Pairing of 5 active electrons in levels of a ring: quasi-spin bounds

Above five frozen levels, the model keeps four levels (m=±5, m=±6, m=±7, m=±8) at ε = 0, 11, 24, 39 (in model units), with room for 2, 2, 2, 2 time-reversed pairs. Of the 5 electrons, one in m=±5 stays unpaired (seniority 1), and its fixed energy 0 is left out. With p_j pairs in level j, and S₊ = Σ S_j₊ creating a pair in any state,
H = 22 p₂ + 48 p₃ + 78 p₄ − G S₊S₋, G = 3.
Bound the lowest energy E in this sector.

Bounds are rounded outwards (lower ones down, upper ones up), and the terms that go into them to the safe side. Gaps come from the printed numbers, unless stated otherwise.

Blocking leaves Ω = 1, 2, 2, 2 places for 2 pairs. The levels are quasi-spins 1/2, 1, 1, 1, with S_j₊S_j₋ = p_j(Ω_j − p_j + 1). The Fermi sea p = (1, 1, 0, 0) gives E ≤ 22 − 3·(1·1 + 1·2) = 13. The total quasi-spin is ≤ 7/2, so its Casimir gives S₊S₋ ≤ 2·6 = 12 and E ≥ 22 − 3·12 = −14. The state φ that attains 12 fills each level to 2/7, and has energy (2/7)·296 − 36 ≤ 48.58.

Cauchy–Schwarz. With weights w = 0.33, 0.43, 0.15, 0.09 of sum 1, S₊S₋ ≤ Σ S_j₊S_j₋/w_j, so H ≥ Σ f_j(p_j) with convex f_j:
f₁ = −(3/0.33) p(2 − p), increments −9.09
f₂ = 22 p − (3/0.43) p(3 − p), increments 8.05, 22.00
f₃ = 48 p − (3/0.15) p(3 − p), increments 8.00, 48.00
f₄ = 78 p − (3/0.09) p(3 − p), increments 11.33, 78.00
The 2 smallest increments end at 8.00 (next: 8.05) and give p = (1, 0, 1, 0), so E ≥ −9.091 + 0 + 8 + 0 ≥ −1.10.

Pair vibrations (RPA). Close the lowest level, with one pair and energy 0. Let b = S_j₋/√Ω_j above and S_j₊/√Ω_j below. Then b†b is at most the number of excitations and [b, b†] ≤ 1, so Bogoliubov's sum of squares for true bosons, if stable, still bounds H from below. Give the bosons the coupling 2.6, and bound the other 0.4 of G by the Casimir. The modes solve
1/z + 2/(22 − z) + 2/(48 − z) + 2/(78 − z) = 1/2.6.
At z = 12.88 the left side is at most 0.07764 + 0.21930 + 0.05695 + 0.03072 < 1/2.6, so this chemical potential is stable, and the root below that is ≤ 5.234. Its shift from the closed level gives the zero-point energy, and the extra pair counts at the chemical potential, so E ≥ 0 + 12.88 − (5.234 − 0) − 0.4·12 ≥ 2.84.

Two-level pieces. Write H as a sum of three pieces, each with one step of the spectrum and a share of G, so that E is at least the sum of their minima. With q pairs above level k, a piece is tridiagonal in q, for two quasi-spins that Perron–Frobenius makes maximal.
k | piece | quasi-spins | q | lowest ≥
1 | 22 q − 0.66 S₊S₋ | 1/2, 3 | 1 to 2 | 17.164
2 | 26 q − 2.31 S₊S₋ | 3/2, 2 | 0 to 2 | −13.263
3 | 30 q − 0.03 S₊S₋ | 5/2, 1 | 0 to 2 | −0.241
Piece 1 has diagonal (17.38, 37.4) and off-diagonal −0.66·(√10). Shifted by −17.164, its pivots are 0.216, 0.069 > 0.
Piece 2 has diagonal (−9.24, 9.83, 38.14) and off-diagonal −2.31·(4, √18). Shifted by 13.263, its pivots are 4.02, 1.87, 0.057 > 0.
Piece 3 has diagonal (−0.24, 29.79, 59.94) and off-diagonal −0.03·(4, √10). Shifted by 0.241, its pivots are 0.00100, 15.6, 60 > 0.
Summing all three, E ≥ 3.66.

Barta. No off-diagonal element of H is positive, so E is at least the least local energy Hψ/ψ of any ψ > 0. With the amplitude Π x_j^p_j on each placement of the 2 pairs, Hψ/ψ = Σ 2ε_j p_j − G[2 + (Σ p_j/x_j)(Σ (Ω_j − p_j) x_j)]. For x = 1, 0.411, 0.145, 0.0886, the five lowest of the 9 fillings p and the highest are
(1, 1, 0, 0): 22 − 3·(2 + 3.434·0.8782) ≥ 6.95
(0, 0, 0, 2): 156 − 3·(2 + 22.574·2.112) ≥ 6.97
(0, 0, 2, 0): 96 − 3·(2 + 13.7932·1.9992) ≥ 7.27
(0, 0, 1, 1): 126 − 3·(2 + 18.184·2.0556) ≥ 7.86
(1, 0, 1, 0): 48 − 3·(2 + 7.897·1.1442) ≥ 14.89
(1, 0, 0, 1): 78 − 3·(2 + 12.287·1.2006) ≥ 27.74
So E ≥ 6.95.

The projected BCS state (S₁₊ + 0.33 S₂₊ + 0.09 S₃₊ + 0.049 S₄₊)²|blocked⟩/2! has a squared norm of about 0.255, the t² coefficient of (1 + t) (1 + 0.1089 t)² (1 + 0.0081 t)² (1 + 0.002401 t)². It has ⟨p⟩ ≈ 0.935, 0.964, 0.0781, 0.0232 and, from unrounded values, Σ 2ε_j⟨p_j⟩ ≤ 26.7602 and ⟨S₊S₋⟩ ≥ 5.93403, so E ≤ 26.7602 − 3·5.93403 ≤ 8.959. Barta's least and greatest local energies Hψ/ψ for a converged ψ > 0 (9 components, 10 ms) give 8.820 ≤ E ≤ 8.821, with ⟨p⟩ ≈ 0.939, 0.959, 0.0779, 0.0237. That upper bound is a gain of 4.179 on the sea, of which this projected state misses 3.3%.

The column G = 3 gives the gap from each lower bound above to 8.821, as a share of that gain. The other two use their own gains, and retuned, unrounded bounds.
method | G = 0.75 | G = 3 | G = 12 | time
Casimir | 2853% | 546% | 81% | <1 ms
Cauchy–Schwarz | 989% | 237% | 45% | 50 ms
bosons | 33% | 143% | 45% | 70 ms
two-level pieces | 393% | 123% | 12% | 50 ms
Barta | 139% | 45% | 3.5% | 20 ms